A lower bound worked in full for FBN with N–B–F at 135°, (3e, 3o)

The model geometry is linear, with these bond lengths in Å: B–N 1.31; B–F 1.28. From there the angle N–B–F is set to 135°. H is the Coulomb Hamiltonian of 3 electrons in the 3 natural orbitals of a ²A′ CASSCF/cc-pVDZ solution, with 9 inner orbitals (8 a′, 1 a″) kept full.

Orbitals (Cs labels; main atomic weights):
1 (a″): π(B–N); N 2p 68%, B 2p 30%
2 (a′): in-plane π(B–N); N 2p 80%, B 2p 15%
3 (a″): π*(B–N); B 2p 60%, N 2p 32%

With E_pq = Σ_σ a†_pσ a_qσ, and leaving out the constant energy of the nuclei and inner orbitals, H = Σ h_pq E_pq + ½ Σ (pq|rs)(E_pq E_rs − δ_qr E_ps). The integrals below, rounded to whole millihartrees (mEh), define this finite model, whose lower bounds say nothing about the continuum. Those not related to them by permutation symmetry are zero.
h₁₁ = −1441, h₂₂ = −1487, h₃₃ = −962, h₁₃ = 240
(11|11) = 528, (22|22) = 592, (33|33) = 509, (11|22) = 506, (11|33) = 496, (22|33) = 475
(12|12) = 24, (13|13) = 144, (23|23) = 15
(11|13) = −110, (12|23) = −11, (13|22) = −128, (13|33) = −73

Enclose its lowest doublet energy E by a trial state and a certificate short enough to check.

Energy bounds are rounded outwards (lower ones down, upper ones up), and floors on eigenvalues and the certificate's constant are rounded down. Gaps come from the printed energies.

The determinant Φ with occupations |210⟩ has E₀ = 2h₁₁ + h₂₂ + (11|11) + 2(11|22) − (12|12) = −2853. These orthogonal functions have its spin:
E₃₁²Φ/2, with coupling to Φ (13|13) = 144, lies −2h₁₁ + 2h₃₃ − (11|11) + (33|33) − 2(11|22) + 2(22|33) + (12|12) − (23|23) = 886 above it
E₂₁E₃₂Φ, with squared norm 2 and coupling to Φ −h₁₃ − (11|13) + 2(12|23) − (13|22) = −24
On Φ and these, H − E₀ has the lower triangle [0; 144, 886; −24, −28, 769]. The coefficients 1, −0.16, 0.02 give E ≤ −2853 − 23.8716/1.0264 ≤ −2876.25. Full CI, which is numerically exact, gives E ≤ −2876.517, so the correlation energy E₀ − E is 23.517 mEh.

On 3 electrons, H is a sum over pairs of K = (h + h′)/2 + v, where h and h′ act on the pair's two electrons and v is their repulsion. A doublet has on average 1.5 singlet and 1.5 triplet pairs. Each costs at least K's lowest eigenvalue for its spin (the D condition). The normalized pair 11 has 2×(−1441)/2 + 528 = −913.0, and 12 has (−1441 − 1487)/2 + 506 ± 24. Here are K's blocks, as rounded lower triangles, each with a floor on its eigenvalues that was proved by exact elimination.
Singlet 11, 13, 22, 33: [−913.0; 14.1, −561.5; 24.0, −15.6, −895.0; 144.0, 66.5, 15.0, −453.0] ≥ −960.0
Singlet 12, 23: [−934.0; −19.0, −734.5] ≥ −935.8
Triplet 12, 23: [−982.0; −3.0, −764.5] ≥ −982.1
Triplet 13: −849.5
So E ≥ −1.5×960.0 − 1.5×982.1 ≥ −2913.2, a gap of 156% of the correlation energy.

Holes give the Q condition. The full shell has the Fock elements F₁₁ = −1441 + 528 + 2×506 − 24 + 2×496 − 144 = 923, F₂₂ = −1487 + 592 + 2×506 − 24 + 2×475 − 15 = 1028, F₃₃ = −962 + 509 + 2×496 − 144 + 2×475 − 15 = 1330 and F₁₃ = −188, and the energy tr(h + F) = −609. Its 3 holes have −F for h and the same repulsion, and form 1.5 singlet and 1.5 triplet pairs.
Singlet 11, 13, 22, 33: [−395.0; −22.6, −486.5; 24.0, −15.6, −436.0; 144.0, 29.7, 15.0, −821.0] ≥ −868.5
Singlet 12, 23: [−445.5; −45.0, −689.0] ≥ −697.1
Triplet 12, 23: [−493.5; 23.0, −719.0] ≥ −721.4
Triplet 13: −774.5
So E ≥ −609 − 1.5×868.5 − 1.5×774.5 = −3073.5, a gap of 838%.

Subtracting squares first does better. Let γ_pq = ⟨E_pq⟩ and Γ_pq,rs = Σ_στ ⟨a†_pσ a†_qτ a_sτ a_rσ⟩ = Γ_qp,sr = Γ_rs,pq in a real state, so that ⟨H⟩ = Σ h_pq γ_pq + ½ Σ (pr|qs) Γ_pq,rs. ‖B‖² is ⟨B†B⟩ summed over any spin components, P†_pq = a†_p↑a†_q↓ + a†_q↑a†_p↓ (one term if p = q), and σ_pq = a†_p σ a_q with Pauli's matrices.
s₁ = ‖σ₁₃ − 0.16σ₃₁ + 0.04σ₂₂ − 0.01σ₁₁‖² = 0.0771γ₁₁ + 0.0048γ₂₂ + 3γ₃₃ − 0.06γ₁₃ − 0.0003Γ₁₁,₁₁ + 0.0008Γ₁₂,₁₂ + 0.0016Γ₁₂,₂₁ − 2.0512Γ₁₃,₁₃ − 1.0256Γ₁₃,₃₁ − 0.0048Γ₂₂,₂₂ + 0.0504Γ₁₁,₁₃ + 0.96Γ₁₁,₃₃ − 0.1344Γ₁₂,₂₃ − 0.0672Γ₁₂,₃₂
s₂ = ‖P†₂₂ + 0.27P†₁₁ + 0.04P†₃₃‖² = 1.0745 − 0.0729γ₁₁ − γ₂₂ − 0.0016γ₃₃ + 0.03645Γ₁₁,₁₁ + 0.5Γ₂₂,₂₂ + 0.0008Γ₃₃,₃₃ + 0.27Γ₁₁,₂₂ + 0.0108Γ₁₁,₃₃ + 0.04Γ₂₂,₃₃
s₃ = ‖P†₁₂‖² = 2 − γ₁₁ − γ₂₂ + Γ₁₂,₁₂ + Γ₁₂,₂₁
s₄ = ‖σ₁₁ − 0.02σ₂₂ + 0.01σ₁₃‖² = 3γ₁₁ + 0.0012γ₂₂ + 0.0003γ₃₃ + 0.06γ₁₃ − 3Γ₁₁,₁₁ + 0.04Γ₁₂,₁₂ + 0.08Γ₁₂,₂₁ − 0.0002Γ₁₃,₁₃ − 0.0001Γ₁₃,₃₁ − 0.0012Γ₂₂,₂₂ − 0.06Γ₁₁,₁₃ + 0.0008Γ₁₂,₂₃ + 0.0004Γ₁₂,₃₂

In ⟨H⟩ − 143s₁ − 79.6s₂ − 10.8s₃ − 1.1s₄, these coefficients change:
constant: −1.0745×79.6 − 2×10.8 ≥ −107.14
γ₁₁: −1441 − 0.0771×143 + 0.0729×79.6 + 10.8 − 3×1.1 ≈ −1438.72
γ₂₂: −1487 − 0.0048×143 + 79.6 + 10.8 − 0.0012×1.1 ≈ −1397.29
γ₃₃: −962 − 3×143 + 0.0016×79.6 − 0.0003×1.1 ≈ −1390.87
γ₁₃: 480 + 0.06×143 − 0.06×1.1 ≈ 488.51
Γ₁₁,₁₁: 264 + 0.0003×143 − 0.03645×79.6 + 3×1.1 ≈ 264.44
Γ₁₂,₁₂: 506 − 0.0008×143 − 10.8 − 0.04×1.1 ≈ 495.04
Γ₁₂,₂₁: 24 − 0.0016×143 − 10.8 − 0.08×1.1 ≈ 12.88
Γ₁₃,₁₃: 496 + 2.0512×143 + 0.0002×1.1 ≈ 789.32
Γ₁₃,₃₁: 144 + 1.0256×143 + 0.0001×1.1 ≈ 290.66
Γ₂₂,₂₂: 296 + 0.0048×143 − 0.5×79.6 + 0.0012×1.1 ≈ 256.89
Γ₃₃,₃₃: 254.5 − 0.0008×79.6 ≈ 254.44
Γ₁₁,₁₃: −220 − 0.0504×143 + 0.06×1.1 ≈ −227.14
Γ₁₁,₂₂: 24 − 0.27×79.6 ≈ 2.51
Γ₁₁,₃₃: 144 − 0.96×143 − 0.0108×79.6 ≈ 5.86
Γ₁₂,₂₃: −22 + 0.1344×143 − 0.0008×1.1 ≈ −2.78
Γ₁₂,₃₂: −256 + 0.0672×143 − 0.0004×1.1 ≈ −246.39
Γ₂₂,₃₃: 15 − 0.04×79.6 ≈ 11.82
Sharing each, unrounded, among its equal moments gives new integrals, and a new K.
Singlet 11, 13, 22, 33: [−909.84; 12.10, −334.81; 2.51, −15.56, −883.51; 5.86, 69.48, 11.82, −882.00] ≥ −911.04
Singlet 12, 23: [−910.08; −2.46, −904.08] ≥ −910.96
Triplet 12, 23: [−935.85; −0.32, −934.08] ≥ −935.91
Triplet 13: at least −916.14
So E ≥ −107.14 − 1.5×911.04 − 1.5×935.91 ≥ −2877.57, a gap of 4.5%, and with the short trial state −2877.57 ≤ E ≤ −2876.25.

What each square buys, with the weights optimized afresh each time:
square | E ≥ with those up to it | E ≥ with all but it
s₁ | −2889.6 | −2897.3
s₂ | −2886.2 | −2889.6
s₃ | −2877.6 | −2878.6
s₄ | −2877.5 | −2877.6

A semidefinite program over all squares of aa, a†a† and a†a (DQG) certifies −2876.790 (a gap of 1.2%, in 0.04 s). Adding T1 and T2′, the sums of two squares of cubic operators whose three-electron terms cancel, gives −2876.518 (exact but for rounding).